Completing the square for a sextic potential in two dimensions

(a) A particle in two dimensions has H = −∇² + V with V = r⁶ + 4r⁴ + r²/4 (ħ²/2m = 1). E₀ is its lowest energy. Bound E₀ from below by factorizing H, and from above by a trial state.
(b) As in (a), with V = r⁶ + 4r⁴ + 2r².
(c) As in (a), with V = r⁶ + 4r⁴ + 9r².

Bounds are rounded outwards (lower ones down, upper ones up). Gaps, and the percentages by which bounds miss, come from the rounded numbers as printed.

(a) The ground state has no node, so work among radial states. Here ∇²ψ = ψ″ + ψ′/r, with weight r.

For real W(r), integrating ‖ψ′ + Wψ‖² by parts gives H = A†A + U, with A = d/dr + W and U = V + div W − W², where div W = W′ + W/r (it is enough to treat ψ that vanish near r = 0). As A†A ≥ 0, E₀ ≥ inf U, and a number lies under U if the difference can be written with no negative term.

With W = ar, U = r⁶ + 4r⁴ + (1/4 − a²)r² + 2a, and inf U is largest near a = 2.15. For W = 2r,
  div W = 4 and W² = 4r²
  U = r⁶ + 4r⁴ − 15r²/4 + 4
  U − 16/5 = r⁶ + 4r⁴ − 15r²/4 + 4/5 = r²(r² − 1/2)² + 5(r² − 2/5)² ≥ 0
so E₀ ≥ 16/5 = 3.2.

Upper bound. The mean energy of any trial state is at least E₀. The state ψ = e^(−ar²/2) has ⟨rⁿ⁺²⟩/⟨rⁿ⟩ = (n + 2)/(2a), and kinetic energy a. So ⟨H⟩ = a + 6/a³ + 8/a² + 1/(4a), which has a minimum near a = 2.85, and a = 3 gives E₀ ≤ 3 + 2/9 + 8/9 + 1/12 = 151/36 < 4.195.

A more flexible state does better. Take ψ = (1 + r²)φ with φ = e^(−2r²), so that ψ′/φ = −4r³ − 2r. Averaging over the normalized φ², ⟨rⁿ⁺²⟩/⟨rⁿ⟩ = (n + 2)/8, so ⟨r²⟩ = 1/4, ⟨r⁴⟩ = 1/8, ⟨r⁶⟩ = 3/32, ⟨r⁸⟩ = 3/32 and ⟨r¹⁰⟩ = 15/128. Then
  norm = ⟨r⁴ + 2r² + 1⟩ = 1/8 + 1/2 + 1 = 13/8
  kinetic = ⟨16r⁶ + 16r⁴ + 4r²⟩ = 3/2 + 2 + 1 = 9/2
  potential = ⟨r¹⁰ + 6r⁸ + 37r⁶/4 + 9r⁴/2 + r²/4⟩ = 15/128 + 9/16 + 111/128 + 9/16 + 1/16 = 139/64
and E₀ ≤ (9/2 + 139/64)/(13/8) = 427/104 < 4.106.

So 3.200 ≤ E₀ ≤ 4.106, a gap of 22% of the zero-point energy. Numerically (uncertified) E₀ ≈ 4.0928. On the same scale the lower bound misses it by 22%, and the upper bounds 4.195 and 4.106 by 2.5% and 0.32%. In the numerical state, ⟨A†A⟩ makes up 28% of E₀ − 16/5 and ⟨U − 16/5⟩ the other 72%.

(b) With W = ar, U = r⁶ + 4r⁴ + (2 − a²)r² + 2a, and inf U is largest near a = 2.41. For W = 5r/2,
  div W = 5 and W² = 25r²/4
  U = r⁶ + 4r⁴ − 17r²/4 + 5
  U − 199/50 = r⁶ + 4r⁴ − 17r²/4 + 51/50 = r²(r² − 1/2)² + 5(r² − 9/20)² + 3/400 ≥ 0
so E₀ ≥ 199/50 = 3.98.

Upper bound. The state ψ = e^(−ar²/2) has ⟨rⁿ⁺²⟩/⟨rⁿ⟩ = (n + 2)/(2a), and kinetic energy a. So ⟨H⟩ = a + 6/a³ + 8/a² + 2/a, which has a minimum near a = 3.04, and a = 3 gives E₀ ≤ 3 + 2/9 + 8/9 + 2/3 = 43/9 < 4.778.

A more flexible state does better. Take ψ = (1 + 5r²/4)φ with φ = e^(−9r²/4), so that ψ′/φ = −45r³/8 − 2r. Averaging over the normalized φ², ⟨rⁿ⁺²⟩/⟨rⁿ⟩ = (n + 2)/9, so ⟨r²⟩ = 2/9, ⟨r⁴⟩ = 8/81, ⟨r⁶⟩ = 16/243, ⟨r⁸⟩ = 128/2187 and ⟨r¹⁰⟩ = 1280/19683. Then
  norm = ⟨25r⁴/16 + 5r²/2 + 1⟩ = 25/162 + 5/9 + 1 = 277/162
  kinetic = ⟨2025r⁶/64 + 45r⁴/2 + 4r²⟩ = 25/12 + 20/9 + 8/9 = 187/36
  potential = ⟨25r¹⁰/16 + 35r⁸/4 + 113r⁶/8 + 9r⁴ + 2r²⟩ = 2000/19683 + 1120/2187 + 226/243 + 8/9 + 4/9 = 56630/19683
and E₀ ≤ (187/36 + 56630/19683)/(277/162) < 4.721.

So 3.980 ≤ E₀ ≤ 4.721, a gap of 16% of the zero-point energy. Numerically (uncertified) E₀ ≈ 4.7133. On the same scale the lower bound misses it by 16%, and the upper bounds 4.778 and 4.721 by 1.4% and 0.16%. In the numerical state, ⟨A†A⟩ makes up 15% of E₀ − 199/50 and ⟨U − 199/50⟩ the other 85%.

(c) With W = ar, U = r⁶ + 4r⁴ + (9 − a²)r² + 2a, and inf U is largest near a = 3.41. For W = 7r/2,
  div W = 7 and W² = 49r²/4
  U = r⁶ + 4r⁴ − 13r²/4 + 7
  U − 51/8 = r⁶ + 4r⁴ − 13r²/4 + 5/8 = (r² − 3/8)²(r² + 141/32) + (11/32)(r² − 1/8)² ≥ 0
so E₀ ≥ 51/8 = 6.375.

Upper bound. The state ψ = e^(−ar²/2) has ⟨rⁿ⁺²⟩/⟨rⁿ⟩ = (n + 2)/(2a), and kinetic energy a. So ⟨H⟩ = a + 6/a³ + 8/a² + 9/a, which has a minimum near a = 3.80, and a = 11/3 gives E₀ ≤ 11/3 + 162/1331 + 72/121 + 27/11 = 27304/3993 < 6.8380.

A more flexible state does better. Take ψ = (1 + 5r²/6)φ with φ = e^(−5r²/2), so that ψ′/φ = −25r³/6 − 10r/3. Averaging over the normalized φ², ⟨rⁿ⁺²⟩/⟨rⁿ⟩ = (n + 2)/10, so ⟨r²⟩ = 1/5, ⟨r⁴⟩ = 2/25, ⟨r⁶⟩ = 6/125, ⟨r⁸⟩ = 24/625 and ⟨r¹⁰⟩ = 24/625. Then
  norm = ⟨25r⁴/36 + 5r²/3 + 1⟩ = 1/18 + 1/3 + 1 = 25/18
  kinetic = ⟨625r⁶/36 + 250r⁴/9 + 100r²/9⟩ = 5/6 + 20/9 + 20/9 = 95/18
  potential = ⟨25r¹⁰/36 + 40r⁸/9 + 167r⁶/12 + 19r⁴ + 9r²⟩ = 2/75 + 64/375 + 167/250 + 38/25 + 9/5 = 3139/750
and E₀ ≤ (95/18 + 3139/750)/(25/18) = 21292/3125 < 6.8135.

So 6.3750 ≤ E₀ ≤ 6.8135, a gap of 6.4% of the zero-point energy. Numerically (uncertified) E₀ ≈ 6.81167. On the same scale the lower bound misses it by 6.4%, and the upper bounds 6.8380 and 6.8135 by 0.39% and 0.027%. In the numerical state, ⟨A†A⟩ makes up 8% of E₀ − 51/8 and ⟨U − 51/8⟩ the other 92%.